Onsager's bound for 38 ions in an anisotropic harmonic trap

38 classical point ions move in three dimensions: 25 of kind A (charge q = 1), 10 of kind B (charge q = 4) and 3 of kind C (charge q = 6). A pair at distance r has the energy qq′/r, and the trap gives each particle q(x² + y² + 4z²)/2. Enclose the lowest energy E₀.

Bounds are rounded outwards (lower ones down, upper ones up), and the balanced spring constants down. Gaps come from the printed bounds.

Onsager's idea is to smear each charge over a ball of radius a. By Newton's theorem that can only lower the repulsions, and it adds the self-energy 3q²/(5a). The result is a charged fluid, whose energy is convex in its density, so it can't lie below the fluid's equilibrium.

The fluid. A uniform ellipsoid with charge Q = 83 cancels the trap if its semi-axes have the product 3Q/6 = 83/2 and its depolarizing factors are 1/6, 1/6 and 2/3. The semi-axes X, Y, Z = 5.2101, 5.2101, 1.52882 balance spring constants of 0.99999, 0.99999, 3.99999, just below the true ones, which keeps the bound valid. Its energy is 0.9Q² R_F(X², Y², Z²) = 6200.1 × 0.25557997 ≈ 1584.621, with Carlson's elliptic integral.

Smearing also raises a particle's trap energy by (3/5)qa². The two costs are least at a³ = (1/2)q, when the ball has the fluid's density, and then total 0.9q²/a. The table uses the unrounded a.
kind | a | cost each | cost in all
A | 0.7937 | 1.13393 | 28.348
B | 1.2599 | 11.42929 | 114.293
C | 1.4422 | 22.46491 | 67.395
Subtracting 210.036 gives E₀ ≥ 1374.58.

The best of 300 numerical descents gives 1374.58 ≤ E₀ ≤ 1377.40. Smearing adds 23.34 to each of its second moments Σqx², which the table compares with the fluid's.
axis | fluid's edge | farthest particle | fluid's moment | crystal's | smeared crystal's
x | 5.21 | 4.47 | 450.6 | 426.4 | 449.7
y | 5.21 | 4.64 | 450.6 | 424.8 | 448.1
z | 1.53 | 1.04 | 38.80 | 16.75 | 40.09

Overlapping balls account for 12.1% of the gap (uncertified, from unrounded values): 20 AA pairs within 1.59, the closest at 1.24 (0.6%); 40 AB pairs within 2.05, the closest at 1.55 (5.2%); 19 AC pairs within 2.24, the closest at 1.78 (2.7%); 11 BB pairs within 2.52, the closest at 2.05 (2.4%) and 9 BC pairs within 2.70, the closest at 2.32 (1.2%). The rest is the smeared crystal's energy above the fluid's. Relative to the correlation energy, 207.2, by which the crystal undercuts the 1584.621 of the fluid, the gap is 1.4%. Other shapes, each at its best size, do no better:
smearing | lower bound | gap
hollow spheres | 1364.0 | 6.5%
Gaussian clouds | 1367.46 | 4.8%
balls of one radius, 1.209 | 1366.4 | 5.3%

By the virial theorem the trap holds a third of E₀, so in any ground state its energy is between 458.19 and 459.14.